Temple's bound with a proved gap for a 12-site piece of the triangular lattice in the Hubbard model

The sites, with one orbital each, lie on a triangular grid:

     1   2   3
   4       5
 6   7       8   9
      10  11  12

The 16 nearest-neighbour bonds are 1–2–3, 6–7, 8–9, 10–11–12, 1–4, 2–5, 3–5, 4–6, 4–7, 5–8, 7–10, 8–11, 8–12 and 9–12. The Hamiltonian is H = −t Σ hᵢⱼ + U Σ nᵢ↑nᵢ↓, where hᵢⱼ = Σσ (c†ᵢσ cⱼσ + h.c.) hops along a bond. Here t = −1 and U = 1, so energies are in units of |t|.

With six electrons and total spin 0, this finite lattice model has 15,730 multiplets, with energies E₀ ≤ E₁ ≤ …. We bound E₀ from both sides, using only products of the Hamiltonian with vectors.

Bounds are rounded outwards: lower ones (including Temple's ρ) down, and upper ones (the mean energies) up. Differences and percentages come from the printed numbers.

Temple's inequality says that a state with mean energy m and variance σ² gives E₀ ≥ m − σ²/(ρ − m), provided that m < ρ ≤ E₁. It follows from ⟨(H − E₀)(H − ρ)⟩ ≥ 0. A Ritz value for E₁ is an upper bound, so it can't serve as ρ. But the repulsion is positive, so no level Eⱼ falls as U grows, and at U = 0 all are known. The one-electron levels are −2.1038, −1.7425, −1.6317, −1.2370, −1, −0.5482, −0.3240, 0.4458, 0.8569, 2.0919, 2.3227 and 2.8698. Listing their occupations from the lowest up, the free singlets begin:

level | occupations | energy
E₀ | 222 | −10.9560
E₁ | 2211 | −10.5613
E₂ | 2121 | −10.4505
E₃ | 22101 | −10.3243
E₄ | 21201 | −10.2135
E₅ | 2202 | −10.1666
E₆ | 1221 | −10.0892
E₇ | 2112 | −10.0558
E₈ | 2022 | −9.9450
E₉ | 22011 | −9.9296
E₁₀ | 221001 | −9.8725

The free E₁ gives ρ = −10.562, but at U = 1 the best trial state has m = −10.22098426, which is above it. So start from E₁₀ ≥ −9.873 and raise U in steps, with the start and the steps planned from the numerical low spectrum up to the final U. Eⱼ ≥ x means that at most j levels lie below x, so finding i of them in a window under x leaves at most j − i below the window, there and at all larger U. Residuals verify each value to 10⁻⁴ (0.6 s in all, without the planning).

U | known | eigenvalues found below that | conclusion
0.05 | E₁₀ ≥ −9.873 | −9.8907, −9.8955 | E₈ ≥ −9.896
0.15 | E₈ ≥ −9.896 | −9.9375, −9.9705 | E₆ ≥ −9.971
0.25 | E₆ ≥ −9.971 | −9.9762, −9.9916 | E₄ ≥ −9.992
0.4 | E₄ ≥ −9.992 | −10.0246 | E₃ ≥ −10.025
0.55 | E₃ ≥ −10.025 | −10.0317 | E₂ ≥ −10.032
0.7 | E₂ ≥ −10.032 | −10.0387 | E₁ ≥ −10.039

So ρ = −10.039 is valid at U = 1, whereas such a chain from E₆ or E₈ is estimated to end near −10.24 or −10.17. The trial states are Lanczos vectors grown from the free ground singlet, which has Σ⟨nᵢ↑nᵢ↓⟩ = 0.1022 + 0.0804 + 0.0109 + 0.0912 + 0.1257 + 0.0061 + 0.0783 + 0.1734 + 0.0150 + 0.0777 + 0.0930 + 0.0240 = 0.8779, and so m ≈ −10.9560 + 1×0.8779. The tridiagonal matrix begins with −10.08, −4.53, −4.22, −1.38, 0.45 on its diagonal and 0.75, 2.55, 3.52, 5.00 beside it. Lehmann's bound is Temple's for the vector of the same Krylov space that makes it highest. Widths are shares of the 0.143 that m gains in all.

Lanczos steps | m ≥ E₀ | σ² | ρ − m | Temple | width | Lehmann | width
0 | −10.078 | 0.558 | 0.039 | −24.4 | 10015% | −24.4 | 10015%
1 | −10.1769 | 0.112 | 0.1379 | −10.99 | 569% | −10.87 | 485%
2 | −10.200 | 0.0583 | 0.161 | −10.57 | 259% | −10.43 | 161%
3 | −10.209 | 0.0364 | 0.170 | −10.43 | 155% | −10.32 | 78%
4 | −10.214 | 0.0184 | 0.175 | −10.32 | 74% | −10.266 | 36%
6 | −10.2186 | 0.00804 | 0.1796 | −10.264 | 32% | −10.236 | 12%
8 | −10.2201 | 0.00307 | 0.1811 | −10.238 | 13% | −10.2261 | 4.2%
10 | −10.2207 | 0.00105 | 0.1817 | −10.2265 | 4.1% | −10.2229 | 1.5%
12 | −10.220906 | 0.0003082 | 0.181906 | −10.2227 | 1.3% | −10.22160 | 0.49%
15 | −10.22097 | 0.000043 | 0.18197 | −10.22121 | 0.17% | −10.22108 | 0.077%
20 | −10.22098426 | 0.0000036 | 0.18198426 | −10.221005 | 0.015% | −10.220992 | 0.0054%

Taking E₀ ≈ −10.22098426, after three steps the upper bound is off by 0.012 and Temple's by 0.21. The inequality allows the admixed states to sit at ρ, 0.182 above E₀, while their typical excitation energy σ²/(m − E₀) is 0.0364/0.012 ≈ 3.0. The numerical E₁ ≈ −9.858 in place of ρ would narrow Temple's last bracket by a factor of 1.99. Temple's last bound is −10.221005, and Lehmann's best gives −10.220992 ≤ E₀ ≤ −10.22098426. This singlet is nondegenerate, with the next at least 0.18198426 higher.